One electron in BH₂⁶⁺, with neighbouring nuclei 0.8 bohr apart

Nuclei of charges 5, 1 and 1 are fixed with the last two 0.8 bohr from the first, at a right angle. In atomic units and in the continuum, an electron has h = −∇²/2 − Σ Zₖ/rₖ. Bound its lowest level E.

Final and intermediate bounds are rounded outwards (lower ones down, upper ones up), with their coefficients rounded in the safe direction and distances between nuclei down. Gaps come from the printed bounds.

1. The united atom. With kinetic shares 5/7, 1/7, 1/7, h is an average of atoms of charge 7, so E ≥ −7²/2 = −24.5.

2. One function on each nucleus. With K = (κ² − ∇²)/2, each 1/rₖ is K/κ on e^(−κrₖ) and at most K/(2κ) on its K-orthogonal complement (Coulomb Sturmians). In K's inner product their normalized overlap is S = (1 + κd)e^(−κd) at distance d. So h's nth level is at least −κ²/2 if Σ Zₖ + λₙ ≤ 2κ, where λₙ is the nth largest eigenvalue of SₖₗZₗ.
At κ = 6.02, S is at most 0.0472 (d = 0.8) and 0.0087 (d = 0.8√2), and λ₁ is at most the largest row sum with the weights 1, 0.059, 0.059:
nucleus 1: 5 + 0.118·0.0472 ≤ 5.006
nuclei 2 and 3: 1 + (5·0.0472 + 0.059·0.0087)/0.059 ≤ 5.009
As 7 + 5.009 ≤ 2·6.02, E ≥ −6.02²/2 ≥ −18.13.

3. A ball around each nucleus. For any vector field F, −∇² ≥ div F − F². Take F outward, of size Z(1 − x²) with x = r/a, in disjoint balls of radius a, and zero outside. In a ball that leaves the potential −W, with W ≤ Z²(1 − x²)²/2 + 2Zx/a + Σ Zₖ/(dₖ − ax), summed over the other nuclei at distances dₖ. That sum is convex, so it lies below its chord. The resulting quartic is convex for x ≥ 0.6, and below that x² − x⁴/2 ≥ 0.82x². Outside the balls the attraction is harmonic, so it peaks on a surface, where it's below W. Hence E ≥ −max W.
Nucleus 1, a = 0.56: the chord runs from 2/0.8 = 2.5 to 2/0.24 ≤ 8.334, so
W ≤ 15 + 23.70x − 25x² + 25x⁴/2 ≤ max(15 + 23.70²/(4·20.5), 26.2) = 26.2.
Nuclei 2 and 3, a = 0.24: the chord runs from 5/0.8 + 1/1.131 ≤ 7.135 to 5/0.56 + 1/0.891 ≤ 10.06, so
W ≤ 7.635 + 11.26x − x² + x⁴/2 ≤ max(7.635 + 0.6·11.26 − 0.36·0.82, 18.395) ≤ 18.40.
So E ≥ −26.2.

4. A trial state. Put e^(−s) at nucleus 1, with s = 5r. Its kinetic energy is (1/2)·5², and its potential is 5·v(s), with v = 1/s − (1/s + 1)e^(−2s).
Charge 5 at the centre: v = 1.
Charge 2 at distance 0.8: s = 4 and v ≥ 0.24958.
So E ≤ (1/2)·5² − 5·(5 + 2·0.24958) ≤ −14.99.

Result: −18.13 ≤ E ≤ −14.99. Relative to the trial state's total binding, 14.99, the gaps are 63.4% (united atom), 20.9% (Sturmians) and 74.8% (balls). The nuclei repel by 10/0.8 + 1/(0.8√2) ≥ 13.38, so the total is at least −4.75, above the −25/2 of separated nuclei.

Second case. Nuclei of charges 5, 1 and 1 are fixed with the last two 2 bohr from the first, at a right angle.

1. The united atom. As in the last case.

2. A ball around each nucleus.
Nucleus 1, a = 1.4: the chord runs from 2/2 = 1 to 2/0.6 ≤ 3.334, so
W ≤ 13.5 + 9.477x − 25x² + 25x⁴/2 ≤ max(13.5 + 9.477²/(4·20.5), 10.477) ≤ 14.60.
Nuclei 2 and 3, a = 0.6: the chord runs from 5/2 + 1/2.828 ≤ 2.854 to 5/1.4 + 1/2.228 ≤ 4.021, so
W ≤ 3.354 + 4.501x − x² + x⁴/2 ≤ max(3.354 + 0.6·4.501 − 0.36·0.82, 7.355) ≤ 7.36.
So E ≥ −14.6.

3. A trial state. Put e^(−s) at nucleus 1, with s = 5r. Its kinetic energy is (1/2)·5², and its potential is 5·v(s), with v = 1/s − (1/s + 1)e^(−2s).
Charge 5 at the centre: v = 1.
Charge 2 at distance 2: s = 10 and v ≥ 0.099999.
So E ≤ (1/2)·5² − 5·(5 + 2·0.099999) ≤ −13.49.

Result: −14.6 ≤ E ≤ −13.49. Relative to the trial state's total binding, 13.49, the gaps are 81.6% (united atom) and 8.2% (balls). The nuclei repel by 10/2 + 1/(2√2) ≥ 5.35, so the total is at least −9.25, above the −25/2 of separated nuclei.

Third case. Nuclei of charges 5, 1 and 1 are fixed with the last two 3 bohr from the first, at a right angle.

1. The united atom. As in the last case.

2. A ball around each nucleus.
Nucleus 1, a = 2.1: the chord runs from 2/3 ≤ 0.6667 to 2/0.9 ≤ 2.223, so
W ≤ 13.1667 + 6.319x − 25x² + 25x⁴/2 ≤ max(13.1667 + 6.319²/(4·20.5), 6.9857) ≤ 13.66.
Nuclei 2 and 3, a = 0.9: the chord runs from 5/3 + 1/4.242 ≤ 1.903 to 5/2.1 + 1/3.342 ≤ 2.681, so
W ≤ 2.403 + 3.001x − x² + x⁴/2 ≤ max(2.403 + 0.6·3.001 − 0.36·0.82, 4.904) ≤ 4.91.
So E ≥ −13.66.

3. A trial state. Put e^(−s) at nucleus 1, with s = 5r. Its kinetic energy is (1/2)·5², and its potential is 5·v(s), with v = 1/s − (1/s + 1)e^(−2s).
Charge 5 at the centre: v = 1.
Charge 2 at distance 3: s = 15 and v ≥ 0.066666.
So E ≤ (1/2)·5² − 5·(5 + 2·0.066666) ≤ −13.16.

Result: −13.66 ≤ E ≤ −13.16. Relative to the trial state's total binding, 13.16, the gaps are 86.2% (united atom) and 3.8% (balls). The nuclei repel by 10/3 + 1/(3√2) ≥ 3.56, so the total is at least −10.1, above the −25/2 of separated nuclei.